Ground state of a quantum tree with twelve Dirichlet ends

The wires are AB, AC, AD, BE, DF, EG, FH, GJ, HI, IK, JL, KN, LM, BO, CO, CO, DO, EO, FO, GO, HO, IO, JO, KO, LO of length 1. On each, the Hamiltonian is −d²/dx². At an end marked O, ψ = 0. At the vertices A to N, ψ is continuous and its outgoing slopes add up to zero. Bound the lowest level λ₁.

Bounds are rounded outwards (lower ones down, upper ones up), and the tabulated energies are rounded up. Gaps come from the printed bounds.

The total length is 25, and cutting KN or LM would isolate a part from O, so rearrangement onto an interval with one free end gives λ₁ ≥ π²/2500 ≥ 0.00394.

The torsion function w solves −w″ = 1. Its vertex values, named after the vertices, obey Σ(own − neighbour's)/ℓ = Σℓ/2, summed over a vertex's wires, of lengths ℓ:

6A − 2B − 2C − 2D = 3
−2A + 6B − 2E = 3
−2A + 6C = 3
−2A + 6D − 2F = 3
−2B + 6E − 2G = 3
−2D + 6F − 2H = 3
−2E + 6G − 2J = 3
−2F + 6H − 2I = 3
−2H + 6I − 2K = 3
−2G + 6J − 2L = 3
−2I + 6K − 2N = 3
−2J + 6L − 2M = 3
−2L + 2M = 1
−2K + 2N = 1

So (A, B, C, D, E, F, G, H, I, J, K, L, M, N) = (516, 434, 299, 434, 405, 405, 400, 400, 414, 414, 461, 461, 588, 588)/254.

wire | ℓ | w, with x from the first end | maximum | ∫w | ∫w²
AB | 1 | 258/127 + 45x/254 − x²/2 | 2.047 at x = 45/254 | 1.95341 | 3.8259
AC | 1 | 258/127 − 45x/127 − x²/2 | 2.031 at A | 1.68766 | 2.9104
AD | 1 | 258/127 + 45x/254 − x²/2 | 2.047 at x = 45/254 | 1.95341 | 3.8259
BE | 1 | 217/127 + 49x/127 − x²/2 | 1.783 at x = 49/127 | 1.73491 | 3.0124
DF | 1 | 217/127 + 49x/127 − x²/2 | 1.783 at x = 49/127 | 1.73491 | 3.0124
EG | 1 | 405/254 + 61x/127 − x²/2 | 1.710 at x = 61/127 | 1.66798 | 2.7836
FH | 1 | 405/254 + 61x/127 − x²/2 | 1.710 at x = 61/127 | 1.66798 | 2.7836
GJ | 1 | 200/127 + 141x/254 − x²/2 | 1.729 at x = 141/254 | 1.68570 | 2.8432
HI | 1 | 200/127 + 141x/254 − x²/2 | 1.729 at x = 141/254 | 1.68570 | 2.8432
IK | 1 | 207/127 + 87x/127 − x²/2 | 1.865 at x = 87/127 | 1.80577 | 3.2651
JL | 1 | 207/127 + 87x/127 − x²/2 | 1.865 at x = 87/127 | 1.80577 | 3.2651
KN | 1 | 461/254 + x − x²/2 | 2.315 at N | 2.14829 | 4.6374
LM | 1 | 461/254 + x − x²/2 | 2.315 at M | 2.14829 | 4.6374
BO | 1 | 217/127 − 307x/254 − x²/2 | 1.709 at B | 0.93766 | 1.1239
CO | 1 | 299/254 − 86x/127 − x²/2 | 1.177 at C | 0.67192 | 0.5683
CO | 1 | 299/254 − 86x/127 − x²/2 | 1.177 at C | 0.67192 | 0.5683
DO | 1 | 217/127 − 307x/254 − x²/2 | 1.709 at D | 0.93766 | 1.1239
EO | 1 | 405/254 − 139x/127 − x²/2 | 1.594 at E | 0.88058 | 0.9887
FO | 1 | 405/254 − 139x/127 − x²/2 | 1.594 at F | 0.88058 | 0.9887
GO | 1 | 200/127 − 273x/254 − x²/2 | 1.575 at G | 0.87073 | 0.9662
HO | 1 | 200/127 − 273x/254 − x²/2 | 1.575 at H | 0.87073 | 0.9662
IO | 1 | 207/127 − 287x/254 − x²/2 | 1.630 at I | 0.89829 | 1.0297
JO | 1 | 207/127 − 287x/254 − x²/2 | 1.630 at J | 0.89829 | 1.0297
KO | 1 | 461/254 − 167x/127 − x²/2 | 1.815 at K | 0.99081 | 1.2576
LO | 1 | 461/254 − 167x/127 − x²/2 | 1.815 at L | 0.99081 | 1.2576

For a positive function, the least value of −w″/w is a lower bound (Barta), so λ₁ ≥ 1/max w ≥ 0.4319. As a trial state, w gives λ₁ ≤ ∫w/∫w² ≈ 34.1798/55.5144, at most 0.6157.

Grounding one more vertex (ψ = 0 there) gives a lowest level of at most λ₂. The new torsion function peaks at 2.292 for A, 2.307 for B, 2.309 for C, 2.307 for D, 2.312 for E, 2.312 for F, 2.314 for G, 2.314 for H, 2.315 for I, 2.315 for J, 2.315 for K, 2.315 for L, 2.315 for M and 2.315 for N. With A grounded it has B = 83/89, C = 1/2, D = 83/89, E = 231/178, F = 231/178, G = 130/89, H = 130/89, I = 141/89, J = 141/89, K = 319/178, L = 319/178, M = 204/89, N = 204/89 and peaks at M and at N, so Barta gives λ₂ ≥ 0.436.

The energy of w is 34.1798/55.5144 ≈ 0.61569, and its variance is 25/55.5144 − 0.61569² ≈ 0.0713. Temple's inequality needs λ₂ above that energy, so 0.436 is of no use with w. Each further step solves −v″ = w and replaces w by v. The table gives its energy and variance, and Temple's bound both with λ₂ ≥ 0.436 and with λ₂ ≥ 0.623, which an exact count of levels proves.

step | upper | variance | lower, with 0.436 | with 0.623 | smaller gap/upper | time so far
1 | 0.6157 | 0.0713 | no bound | no bound | – | <1 ms
2 | 0.60396 | 0.001525 | no bound | 0.5238 | 13% | 3 ms
3 | 0.6019 | 0.000516 | no bound | 0.5774 | 4.1% | 6 ms
4 | 0.60069 | 0.0002943 | no bound | 0.5874 | 2.2% | 10 ms

With the bound on λ₂ at 1.04 times the last energy, this converges slowly. On a wire of length ℓ, a solution of energy k² is fixed by its end values, which allows an exact count. The number of levels below k² is Σ⌊kℓ/π⌋ plus the number of negative Gaussian pivots of the vertex matrix with diagonal Σ cot kℓ and off-diagonals −1/sin kℓ.

Here every kℓ is below π, so only the pivots count.

k | pivots, A to N | count
0.7737 | 3.07, 2.40, 2.22, 1.89, 1.99, 1.90, 1.99, 1.97, 2.03, 2.02, 2.06, 2.06, 0.028, 0.00031 | 0
0.7738 | 3.07, 2.40, 2.22, 1.89, 1.99, 1.90, 1.99, 1.97, 2.03, 2.02, 2.06, 2.06, 0.028, −0.00077 | 1

The count alone gives 0.59861 ≤ λ₁ ≤ 0.59877.